Closed-walk bounds for the Γ-matrix Kitaev model on a bond-depleted checkerboard lattice, K = (2, 2, 3)

Spins 3/2, each with five anticommuting Hermitian matrices Γ that square to 1, sit on an infinite checkerboard lattice with 1/6 of its bonds removed. Its 2D cell has two sites (A1, A2), and A1(0,1) is A1 shifted by (0,1) cells. Each cell's five bonds form three symmetry classes:
class 1, K₁ = 2: A1–A1(0,1), A2–A2(1,0) (making chains)
class 2, K₂ = 2: A1–A2(1,0), A1–A2(0,1) (making chains)
class 3, K₃ = 3: A1–A2 (making dimers)
A site uses a different Γ for each of its bonds in H = Σ K ΓᵢΓⱼ. Bound the ground-state energy per site, e, without assuming a flux sector.

Bounds are rounded outwards (lower ones down, upper ones up), and any percentage after “over” down. Gaps come from the printed bounds.

Kitaev's mapping turns H into free Majorana fermions with conserved bond signs uᵢⱼ = −uⱼᵢ = ±1. For the best signs, e = −⟨|ε|⟩/2, averaged over the eigenvalues ε of Mᵢⱼ = iKuᵢⱼ. Row sums show |ε| ≤ 11. The moments μₙ = ⟨εⁿ⟩ count closed walks, and odd loops cancel against their reverses. Let w₁, w₂, w₃, w₄, w₅, w₆, w₇ be the mean product of iu around these loops, from −1 (π flux) to 1:
w₁: A1–A1(0,1)–A2(1,1)–A2(0,1), one square a cell
w₂: A1–A2–A2(1,0)–A1(1,0)–A2(1,1)–A1(0,1), two hexagons a cell
w₃: A1–A2–A2(1,0)–A1(1,0)–A2(1,1)–A2(0,1), two hexagons a cell
w₄: A1–A1(0,1)–A2(0,1)–A2(1,1)–A1(1,0)–A2(1,0), one hexagon a cell
w₅: A1–A2(1,0)–A1(1,0)–A2(1,1)–A1(0,1)–A2(0,1), one hexagon a cell
w₆: A1–A1(0,1)–A2(1,1)–A1(1,0)–A1(1,−1)–A2(1,0), two hexagons a cell
w₇: A1–A1(0,1)–A2(1,1)–A1(1,0)–A2(2,0)–A2(1,0), two hexagons a cell
With ΣK² = 25 at A1,
  μ₂ = 25
  μ₄ = 1105 + 64w₁
  μ₆ = 57481 + 7200w₁ + 1728w₂ + 1728w₃ + 864w₄ + 864w₅ + 768w₆ + 768w₇
  μ₈ = 3238817 + 633600w₁ + 258048w₂ + 258048w₃ + 124416w₄ + 124416w₅ + 119808w₆ + 119808w₇ + 246016v
where −1 ≤ v ≤ 1 averages the 60 further loops a cell that 8 steps can trace.

Cauchy–Schwarz gives e ≥ −√μ₂/2 ≥ −2.5000. An even polynomial that touches t = |ε| from above at 4 and 8 uses more:
  180224 + 19200t² − 192t⁴ + t⁶ − 110592t = (t − 4)²(t − 8)²(176 + 24t + t²) ≥ 0.
Averaging gives 110592⟨|ε|⟩ ≤ 505545 − 5088w₁ + 1728w₂ + 1728w₃ + 864w₄ + 864w₅ + 768w₆ + 768w₇, which is at most 517353, at w₁ = −1, w₂ = 1, w₃ = 1, w₄ = 1, w₅ = 1, w₆ = 1 and w₇ = 1. So e ≥ −172451/73728 > −2.3391.

For a trial sector, take u = 1 along each bond as listed, but −1 on A1–A2(1,0), A1–A2 and A1(0,1)–A2(1,1), repeated by (1,1) and (1,−1). Then w₁ = −1, w₂ = 1, w₃ = −1, w₄ = 1, w₅ = 1, w₆ = 1 and w₇ = −1, and this sector has μ₄ = 1041 and μ₆ = 52009. Hölder's inequality gives e ≤ −√(μ₂³/μ₄)/2 ≤ −1.9371, and polynomials under |ε| of degree 8 and 60 give −2.1298 and −2.2509. An uncertified band sum is −2.2518.

Any even polynomial above |ε| on [0, 11] bounds e from below once every loop is given its worst flux. A linear program picks one of each degree, and Sturm's theorem checks it. An entry keeps the bound of an earlier polynomial, of the same or a lower degree, where that is higher. The last two columns describe the uncertified optimum, and like the gap they use the loop relations.
degree | loop types | e ≥ | with loop relations | relative gap to −2.2509 | touches at t | w₁, w₂, w₃, w₄
2 | 0 | −2.5000 | −2.5000 | 11% | 5.0 | –
4 | 1 | −2.4125 | −2.4125 | 7.2% | 4.5, 11.0 | −1
6 | 7 | −2.3369 | −2.2996 | 2.2% | 3.1, 7.2 | −1, −1, 1, 1
8 | 38 | −2.3369 | −2.2914 | 1.8% | 3.0, 7.1, 11.0 | −1, 0.5, −0.5, 1
10 | 241 | −2.3369 | −2.2738 | 1.0% | 2.8, 6.2, 8.0 | −0.51, 0.41, 0.07, 0.51
Loops of types 1 and 2 merge into one of type 3, whose sign is their product. That relation requires −w₁ + w₂ + w₃ ≤ 1. Without the relations, the optimum at degree 6 has w₁ = −1, w₂ = 1 and w₃ = 1, which makes the left side 3.

The best lower bound is the table's entry for degree 10 with loop relations, from a separate polynomial that isn't printed. So −2.2738 ≤ e ≤ −2.2509. At degree 10 with the loop relations, w₁ ≥ 0.43 would force e ≥ −2.2506, so over 28% of those squares have π flux. The 0.0229 between the bounds is too wide for this energy argument to fix the sign of w₁, w₂ or w₃. Only w₁, w₂ and w₃ were tested in this way.